Anticommuting sets for seven Pauli strings on two qubits

Each site has a spin ½ with Pauli matrices X, Y, Z, and a string is a product of these. Enclose the lowest eigenvalue E₀ of
  (a) H = X₁X₂ + 2Y₁X₂ − X₁Z₂ + 2Y₁Z₂ − 2X₁Y₂ − 2Z₁Y₂ + 2Y₁Y₂
  (b) H = 4X₁X₂ − 2Y₁X₂ − 4X₁Z₂ + 3Y₁Z₂ − 4X₁Y₂ − 2Z₁Y₂ + 3Y₁Y₂
  (c) H = −X₁X₂ − 2Y₁X₂ + X₁Z₂ + 2Y₁Z₂ + 2X₁Y₂ − Z₁Y₂ − Y₁Y₂

Bounds are rounded outwards (lower ones down, upper ones up). Percentages come from the rounded numbers as printed.

(a) Giving each term its own lowest eigenvalue, E₀ ≥ −12. These terms anticommute:
  X₁X₂ with Y₁X₂, X₁Z₂, X₁Y₂
  Y₁X₂ with Y₁Z₂, Y₁Y₂
  X₁Z₂ with Y₁Z₂, X₁Y₂
  Y₁Z₂ with Y₁Y₂
  X₁Y₂ with Z₁Y₂, Y₁Y₂
  Z₁Y₂ with Y₁Y₂
A sum Σ aP of mutually anticommuting strings squares to Σ a², so it is at least −√(Σ a²). Splitting the terms into such groups,
  X₁X₂ − X₁Z₂ ≥ −√(1 + 1) = −√2
  2Y₁X₂ + 2Y₁Z₂ ≥ −√(4 + 4) = −2√2
  −2X₁Y₂ − 2Z₁Y₂ + 2Y₁Y₂ ≥ −√(4 + 4 + 4) = −2√3
and E₀ ≥ −3√2 − 2√3 ≥ −7.7068.

Putting a = ⟨P⟩ gives Σ⟨P⟩² ≤ 1 on any such set. These inequalities can be added with weights, even where the sets overlap. The weighted sets
  3 × {X₁X₂, X₁Z₂, X₁Y₂}
  6 × {Y₁X₂, Y₁Z₂, Y₁Y₂}
  5 × {X₁Y₂, Z₁Y₂, Y₁Y₂}
add up to 3⟨X₁X₂⟩² + 6⟨Y₁X₂⟩² + 3⟨X₁Z₂⟩² + 6⟨Y₁Z₂⟩² + 8⟨X₁Y₂⟩² + 5⟨Z₁Y₂⟩² + 11⟨Y₁Y₂⟩² ≤ 14. By Cauchy–Schwarz, with each squared coupling divided by its coefficient in that sum,
  ⟨H⟩² ≤ 14·(1/3 + 4/6 + 1/3 + 4/6 + 4/8 + 4/5 + 4/11) = 2821/55,
so E₀ ≥ −7.1618.

For an upper bound, take the state (unnormalized, with Z = 1 on ↑):
  (2 + 2i)|↑↑⟩ + (−4 + 4i)|↑↓⟩ + 6|↓↑⟩ − 3i|↓↓⟩ on sites 1 and 2, with ⟨X₁X₂⟩ = ⟨Y₁X₂⟩ = −12/17, ⟨X₁Y₂⟩ = 36/85, ⟨X₁Z₂⟩ = 48/85, ⟨Y₁Y₂⟩ = −36/85, ⟨Y₁Z₂⟩ = −48/85, ⟨Z₁Y₂⟩ = 4/5
This gives ⟨H⟩ = −12/17 + 2·(−12/17) − 48/85 + 2·(−48/85) − 2·(36/85) − 2·(4/5) + 2·(−36/85) = −604/85 ≤ −7.1058.

Hence −7.1618 ≤ E₀ ≤ −7.1058, a gap of 0.79% of the trial energy's depth below the spectrum's mean (at 0). Numerically (uncertified) E₀ ≈ −7.1415, so the upper bound has 64% of the slack. In the numerical ground state the sets have Σ⟨P⟩² ≈ 1.00, 1.00, 1.00. Equality in the bound would need, among other things, ⟨X₁Z₂⟩ ≈ 0.65, ⟨Y₁Z₂⟩ ≈ −0.65 and ⟨X₁Y₂⟩ ≈ 0.49, where that state has 0.53, −0.62 and 0.47.

(b) Term by term, E₀ ≥ −22. Grouping the terms,
  4X₁X₂ − 4X₁Z₂ − 4X₁Y₂ ≥ −√(16 + 16 + 16) = −4√3
  −2Y₁X₂ + 3Y₁Z₂ + 3Y₁Y₂ ≥ −√(4 + 9 + 9) = −√22
  −2Z₁Y₂ ≥ −2
and E₀ ≥ −2 − 4√3 − √22 ≥ −13.6187.

The weighted sets
  5 × {X₁X₂, X₁Z₂, X₁Y₂}
  3 × {Y₁X₂, Y₁Z₂, Y₁Y₂}
  2 × {X₁Y₂, Z₁Y₂, Y₁Y₂}
add up to 5⟨X₁X₂⟩² + 3⟨Y₁X₂⟩² + 5⟨X₁Z₂⟩² + 3⟨Y₁Z₂⟩² + 7⟨X₁Y₂⟩² + 2⟨Z₁Y₂⟩² + 5⟨Y₁Y₂⟩² ≤ 10. By Cauchy–Schwarz,
  ⟨H⟩² ≤ 10·(16/5 + 4/3 + 16/5 + 9/3 + 16/7 + 4/2 + 9/5) = 3532/21,
so E₀ ≥ −12.9689.

For an upper bound, take the state:
  (1 + 4i)|↑↑⟩ + (−6 + 3i)|↑↓⟩ + 7|↓↑⟩ + (−1 − 4i)|↓↓⟩ on sites 1 and 2, with ⟨X₁X₂⟩ = −59/64, ⟨X₁Y₂⟩ = 21/64, ⟨X₁Z₂⟩ = 13/64, ⟨Y₁X₂⟩ = −21/64, ⟨Y₁Y₂⟩ = −25/64, ⟨Y₁Z₂⟩ = −55/64, ⟨Z₁Y₂⟩ = 55/64
This gives ⟨H⟩ = 4·(−59/64) − 2·(−21/64) − 4·(13/64) + 3·(−55/64) − 4·(21/64) − 2·(55/64) + 3·(−25/64) = −85/8 = −10.625.

Hence −12.9689 ≤ E₀ ≤ −10.625, a gap of 22% of the trial energy's depth below the spectrum's mean (at 0). Numerically E₀ ≈ −10.6347, so the lower bound has over 99% of the slack. In the ground state the sets have Σ⟨P⟩² ≈ 1.00, 1.00, 1.00. Equality in the bound would need, among other things, ⟨Y₁X₂⟩ ≈ 0.51, ⟨X₁Z₂⟩ ≈ 0.62 and ⟨X₁Y₂⟩ ≈ 0.44, where that state has −0.35, 0.22 and 0.35.

(c) Term by term, E₀ ≥ −10. Grouping the terms,
  −X₁X₂ + X₁Z₂ + 2X₁Y₂ ≥ −√(1 + 1 + 4) = −√6
  −2Y₁X₂ + 2Y₁Z₂ − Y₁Y₂ ≥ −√(4 + 4 + 1) = −3
  −Z₁Y₂ ≥ −1
and E₀ ≥ −4 − √6 ≥ −6.4495.

The weighted sets
  4 × {X₁X₂, X₁Z₂, X₁Y₂}
  6 × {Y₁X₂, Y₁Z₂, Y₁Y₂}
  3 × {X₁Y₂, Z₁Y₂, Y₁Y₂}
add up to 4⟨X₁X₂⟩² + 6⟨Y₁X₂⟩² + 4⟨X₁Z₂⟩² + 6⟨Y₁Z₂⟩² + 7⟨X₁Y₂⟩² + 3⟨Z₁Y₂⟩² + 9⟨Y₁Y₂⟩² ≤ 13. By Cauchy–Schwarz,
  ⟨H⟩² ≤ 13·(1/4 + 4/6 + 1/4 + 4/6 + 4/7 + 1/3 + 1/9) = 4667/126,
so E₀ ≥ −6.0861.

For an upper bound, take the state:
  (2 − 2i)|↑↑⟩ + (−2 + 7i)|↑↓⟩ − 7|↓↑⟩ + (−3 + 2i)|↓↓⟩ on sites 1 and 2, with ⟨X₁X₂⟩ = 8/123, ⟨X₁Y₂⟩ = −34/41, ⟨X₁Z₂⟩ = −68/123, ⟨Y₁X₂⟩ = 94/123, ⟨Y₁Y₂⟩ = ⟨Z₁Y₂⟩ = 16/41, ⟨Y₁Z₂⟩ = −62/123
This gives ⟨H⟩ = −8/123 − 2·(94/123) − 68/123 + 2·(−62/123) + 2·(−34/41) − 16/41 − 16/41 = −688/123 ≤ −5.5934.

Hence −6.0861 ≤ E₀ ≤ −5.5934, a gap of 8.8% of the trial energy's depth below the spectrum's mean (at 0). Numerically E₀ ≈ −5.6118, so the lower bound has 96% of the slack. In the ground state the sets have Σ⟨P⟩² ≈ 1.00, 1.00, 1.00. Equality in the bound would need, among other things, ⟨X₁X₂⟩ ≈ 0.53, ⟨Y₁Z₂⟩ ≈ −0.71 and ⟨Z₁Y₂⟩ ≈ 0.71, where that state has 0.06, −0.50 and 0.41.